Temple and Schur bounds for Cu₄Gd as a triangular bipyramid

Sites 1, 2, 3, 4 are Cu²⁺ (s = 1/2); site 5 is Gd³⁺ (s = 7/2). H = Σ J Sᵢ·Sⱼ over 9 bonds (model values, cm⁻¹):
J = 100 on 1–4, 2–4, 3–4
J = 10 on 1–2, 1–3, 2–3
J = −6 on 1–5, 3–5
J = −4 on 2–5
Bound E(S), the lowest energy of total spin S, and find the ground state's spin.

Bounds are rounded outwards (lower ones down, upper ones up), and the squared elements w and the terms of Schur's sum are rounded up. Errors and differences come from the printed numbers.

With S(…) summing spins, H is H₀ = 10 S₁·S₃ + 10 S(1,3)·S₂ + 100 S(1,2,3)·S₄ − 6 S(1,2,3,4)·S₅ plus V = 2 S₂·S₅ + 6 S₄·S₅. If S(1,3), S(1,2,3) and S(1,2,3,4) have spins a, b and c, H₀ has Kambe's levels ε = −45 b(b+1) + 53 c(c+1) − 3 S(S+1) − 1.5. Piece by piece,
  2 S₅·S(2,4) ≥ −2×1×(7/2 + 1) = −9
  4 S₄·S₅ ≥ −4×(1/2)×(7/2 + 1) = −9
Pairs in several pieces get their full J: 4 + 2 = 6 on 4–5. So V ≥ −9 − 9 = −18.

By Weyl, a sector's nth level is at least its nth ε − 18; ρ is this bound for n = 2. Its first Kambe state has ⟨H⟩ = η ≥ E, where each bond of V adds J × projection factors × the dot product of the groups it joins. V's squared elements w to other states follow from 6j symbols, and only nonzero ones are listed. Temple gives E ≥ η − Σw/(ρ − η) if η < ρ. The Schur complement gives E ≥ L if L < ρ and Σ w/(ε − 18 − L) ≤ η − L.

S = 9/2, 4 multiplets: (a, b, c) = (1, 3/2, 1) at ε = −138.5, (0, 1/2, 1) at −3.5, (1, 1/2, 1) at −3.5, (1, 3/2, 2) at 73.5.
  η = −138.5 + 2×(5/12)×(7/2) + 6×(−1/4)×(7/2) = −845/6, between −140.8334 and −140.8333, and ρ = −21.5.
  To (1, 1/2, 1) at −3.5: w = 2²×49/72 < 2.723
  To (1, 3/2, 2) at 73.5: w = (2 − 3×6)²×77/192 < 102.7
  Temple: E ≥ −140.8334 − 105.423/119.3333 ≥ −141.717.
  Schur: L = −141.378 works, as 2.723/119.878 + 102.7/196.878 ≤ 0.0228 + 0.5217 = 0.5445 ≤ 0.5446.

S = 7/2, 6 multiplets: (a, b, c) = (1, 3/2, 1) at ε = −111.5, (0, 1/2, 0) at −82.5, (1, 1/2, 0) at −82.5, (0, 1/2, 1) at 23.5, …
  η = −111.5 + 2×(5/12)×(−1) + 6×(−1/4)×(−1) = −665/6, between −110.8334 and −110.8333, and ρ = −100.5.
  To (1, 1/2, 0) at −82.5: w = 2²×7/2 = 14
  To (1, 1/2, 1) at 23.5: w = 2²×1/18 < 0.2223
  To (1, 3/2, 2) at 100.5: w = (2 − 3×6)²×5/12 < 106.7
  Temple: E ≥ −110.8334 − 120.9223/10.3333 ≥ −122.536.
  Schur: L = −112.545 works, as 14/12.045 + 0.2223/118.045 + 106.7/195.045 ≤ 1.1624 + 0.0019 + 0.5471 = 1.7114 ≤ 1.7116.

Diagonalization certifies −141.3197 ≤ E(9/2) ≤ −141.3196. Errors from that upper end, relative to η − E ≈ −140.8333 + 141.3196 = 0.4863, with Schur and Ritz keeping the lowest Kambe states exactly:
  Weyl: ≥ −156.5 (3122%)
  Temple: ≥ −141.717 (82%)
  1 state: ≥ −141.378 (12%), ≤ −140.8333 (100%)
  3 states: ≥ −141.370 (10%), ≤ −140.851 (96.4%)
With the true second level, about 5.7, in place of ρ, Temple's formula would give −140.8333 − 105.423/146.5333 ≈ −141.553, an error of 48%.

For other spins Weyl gives E(5/2) ≥ −108.5 from (1, 3/2, 1), E(11/2) ≥ 22.5 from (1, 3/2, 2), E(3/2) ≥ 118.5 from (1, 3/2, 2). So S = 9/2 is lowest, by between −112.545 + 141.3196 = 28.7746 and −110.8333 + 141.3197 = 30.4864 cm⁻¹.